A one-dimensional mixture of three Bose gases and one Fermi gas with contact repulsion

Spinless particles fill an infinite line, with ħ = 1, total density 1 and pair potentials λc δ(x − x′). We bound the ground-state energy per particle, E, at λ = 0.02, 0.2, 1 and 5.

Species | Density | Mass | c with A | c with B | c with C | c with D
A (boson) | 0.3 | 1 | 5 | 3 | 0 | 3
B (boson) | 0.1 | 2 | 3 | 3 | 2 | 3
C (boson) | 0.2 | 2 | 0 | 2 | 4 | 2
D (fermion) | 0.4 | 1 | 3 | 3 | 2 | –

Bounds on E and e(γ) are rounded outwards (lower ones down, upper ones up). Gaps come from the printed numbers.

A Lieb–Liniger gas of density n, inverse mass μ and coupling g has the energy density μn³e(γ)/2, with γ = g/(μn). Here e rises from γ at weak coupling to π²/3, and is enclosed from its integral equation, at the unrounded γ. The lowest state of any symmetry is bosonic, so this is a lower bound for any set of species that share μ and g. Split H into such pieces, where the μ's of those that hold a species add to at most its 1/mass, and the g's of those that hold a pair to at most its λc. The pieces' energies add to a lower bound. Like fermions never meet, so their coupling counts as ∞.

λ | Piece | n | μ | g | γ | e(γ) ≥ | Energy
0.02 | ABD | 0.8 | 0.032 | 0.06 | 2.34 | 1.1637 | 0.00953
0.02 | CD | 0.6 | 0.013 | 0.04 | 5.13 | 1.7897 | 0.00251
0.02 | A | 0.3 | 0.968 | 0.04 | 0.138 | 0.11727 | 0.00153
0.02 | C | 0.2 | 0.487 | 0.04 | 0.411 | 0.30981 | 0.00060
0.02 | D | 0.4 | 0.955 | ∞ | ∞ | 3.2898 | 0.10054
So E ≥ 0.1147. Unused coupling: BC 0.04.
0.2 | ABD | 0.8 | 0.32 | 0.6 | 2.34 | 1.163 | 0.0953
0.2 | CD | 0.6 | 0.13 | 0.4 | 5.13 | 1.789 | 0.0251
0.2 | A | 0.3 | 0.68 | 0.4 | 1.96 | 1.036 | 0.0095
0.2 | C | 0.2 | 0.37 | 0.4 | 5.41 | 1.833 | 0.0027
0.2 | D | 0.4 | 0.55 | ∞ | ∞ | 3.289 | 0.0579
So E ≥ 0.190. Unused coupling: BC 0.4.
1 | ABD | 0.8 | 0.5 | 2.6 | 6.50 | 1.983 | 0.2538
1 | AD | 0.7 | 0.11 | 0.399 | 5.18 | 1.798 | 0.0339
1 | CD | 0.6 | 0.39 | 2 | 8.55 | 2.196 | 0.0925
1 | A | 0.3 | 0.39 | 2.001 | 17.1 | 2.644 | 0.0139
1 | C | 0.2 | 0.11 | 2 | 90.9 | 3.149 | 0.0014
So E ≥ 0.395. Unused coupling: AB 0.4, AD 0.001, BB 0.4, BC 2, BD 0.4.
5 | ABD | 0.8 | 0.5 | 8.9 | 22.3 | 2.7735 | 0.3550
5 | AD | 0.7 | 0.44 | 6.06 | 19.7 | 2.7162 | 0.2050
5 | CD | 0.6 | 0.055 | 10 | 303 | 3.2468 | 0.0193
5 | A | 0.3 | 0.06 | 10.04 | 558 | 3.2664 | 0.0026
5 | C | 0.2 | 0.445 | 10 | 112 | 3.1758 | 0.0057
5 | D | 0.4 | 0.005 | ∞ | ∞ | 3.2898 | 0.0005
So E ≥ 0.588. Unused coupling: AB 6.1, AD 0.04, BB 6.1, BC 10, BD 6.1.

From above, a group of species shares one Lieb–Liniger wavefunction, with μ averaged over its particles and g over its pairs. Groups that overlap are independent, and add the mean field λc n n′ for each two of their species. Separate domains divide the line; n is then the density inside one, and its energy is weighted by its share.

λ | Group | Domain (share) | n | μ | g | γ | e(γ) ≤ | Energy
0.02 | AB | 1 (1) | 0.4 | 0.875 | 0.0825 | 0.236 | 0.1908 | 0.00534
0.02 | C | 1 (1) | 0.2 | 0.5 | 0.08 | 0.800 | 0.5372 | 0.00107
0.02 | D | 1 (1) | 0.4 | 1 | ∞ | ∞ | 3.290 | 0.10528
Mean field adds 0.01360, so E ≤ 0.1253.
0.2 | AB | 1 (1) | 0.4 | 0.875 | 0.825 | 2.36 | 1.169 | 0.0327
0.2 | C | 1 (1) | 0.2 | 0.5 | 0.8 | 8.00 | 2.147 | 0.0043
0.2 | D | 1 (1) | 0.4 | 1 | ∞ | ∞ | 3.290 | 0.1053
Mean field adds 0.1360, so E ≤ 0.279.
1 | A | 1 (0.35) | 6/7 | 1 | 5 | 5.83 | 1.8959 | 0.20894
1 | C | 1 (0.35) | 4/7 | 0.5 | 4 | 14.0 | 2.5313 | 0.04133
1 | B | 2 (0.08) | 1.25 | 0.5 | 3 | 4.80 | 1.7351 | 0.06778
1 | D | 3 (0.57) | 40/57 | 1 | ∞ | ∞ | 3.2899 | 0.32403
So E ≤ 0.643.
5 | A | 1 (0.38) | 15/19 | 1 | 25 | 31.7 | 2.913 | 0.2723
5 | C | 1 (0.38) | 10/19 | 0.5 | 20 | 76.0 | 3.124 | 0.0433
5 | B | 2 (0.1) | 1 | 0.5 | 15 | 30.0 | 2.894 | 0.0724
5 | D | 3 (0.52) | 10/13 | 1 | ∞ | ∞ | 3.290 | 0.3893
So E ≤ 0.778.

Method | λ = 0.02 | λ = 0.2 | λ = 1 | λ = 5
E ≥, pieces of one species (0.04 s per λ) | 0.1100 | 0.129 | 0.147 | 0.154
E ≥, pieces of up to two species (0.09 s) | 0.1135 | 0.174 | 0.342 | 0.494
E ≥, pieces of up to three species (0.1 s) | 0.1147 | 0.190 | 0.395 | 0.588
E ≥, pieces of up to four species (0.1 s) | 0.1147 | 0.190 | 0.395 | 0.588
E ≤, all independent | 0.1255 | 0.284 | 0.918 | 4.005
E ≤, one group | 1.3982 | 1.399 | 1.399 | 1.399
E ≤, all apart | 0.2356 | 0.551 | 0.970 | 1.256
E ≤, best grouping | 0.1253 | 0.279 | 0.643 | 0.778
best gap/upper bound | 8.5% | 32% | 39% | 24%